Bazley's bounds for two particles in a three-dimensional trap, with van der Waals repulsion

Two particles in ℝ³ have H = ½(p₁² + p₂² + r₁² + r₂²) + V in oscillator units, with V = 100/r⁶ at distance r. E is the lowest level with relative angular momentum 0 (as for bosons) and an unexcited centre of mass.

Bounds are rounded outwards (lower ones down, upper ones up). Gaps come from the printed numbers.

Write the state as f(r) times the free exp(−r²/4). On f, H = 3 + K + V, and means ⟨…⟩ have the weight r² exp(−r²/2). Here Krᵏ = k rᵏ − k(k + 1) rᵏ⁻², so Kr² = −6 + 2r². ⟨Krᵏ⟩ = 0 gives ⟨r²⟩ = 3, ⟨r⁴⟩ = 15, ⟨r⁶⟩ = 105, ⟨r⁸⟩ = 945 and ⟨r¹⁰⟩ = 10395.

K has eigenfunctions f₀ = 1 and f₁ = 1 − (1/3)r², at 0 and 2, and ⟨f₁²⟩ = ⟨1 − (2/3)r² + (1/9)r⁴⟩ = 1 − 2 + 5/3 = 2/3. If P projects on the first n, Schwarz's inequality gives Bazley's V ≥ P(PV⁻¹P)⁻¹P. K plus this smaller operator is an n × n matrix with all other levels untouched, so its levels are lower bounds. V⁻¹ = r⁶/100 needs
⟨f₀|r⁶|f₀⟩ = ⟨r⁶⟩ = 105
⟨f₀|r⁶|f₁⟩ = ⟨r⁶ − (1/3)r⁸⟩ = 105 − 315 = −210
⟨f₁|r⁶|f₁⟩ = ⟨r⁶ − (2/3)r⁸ + (1/9)r¹⁰⟩ = 105 − 630 + 1155 = 630.
Normalized, V⁻¹ ≈ [[1.050, −2.572], [−2.572, 9.450]], which is inverted before rounding.
n = 1 gives the level 100/105 ≈ 0.952 < 2, so E − 3 ≥ 0.952.
For n = 2, inverting and adding K gives [[2.8571, 0.7776], [0.7776, 2.3175]], with lowest eigenvalue 2.5873 − √(0.2698² + 0.7776²) ≈ 1.764 < 4, so E − 3 ≥ 1.764.

Against the weight's r², ⟨r⁻⁶⟩ diverges, so first-order theory gives no upper bound. Here are the bounds on E − 3, with gaps relative to V's shift of this level, about 1.90.
n | lower | below the final upper bound
1 | 0.952 | 50%
2 | 1.764 | 7.1%
4 | 1.780 | 6.3%
8 | 1.874 | 1.3%
16 | 1.8971 | 0.12%
32 | 1.89920 | 0.0058%
Inner projections and Rayleigh–Ritz on 24 powers of r, odd ones included and the trial ones starting at r² (0.22 s), give 1.899296 ≤ E − 3 ≤ 1.899310. Altogether 4.899296 ≤ E ≤ 4.899310.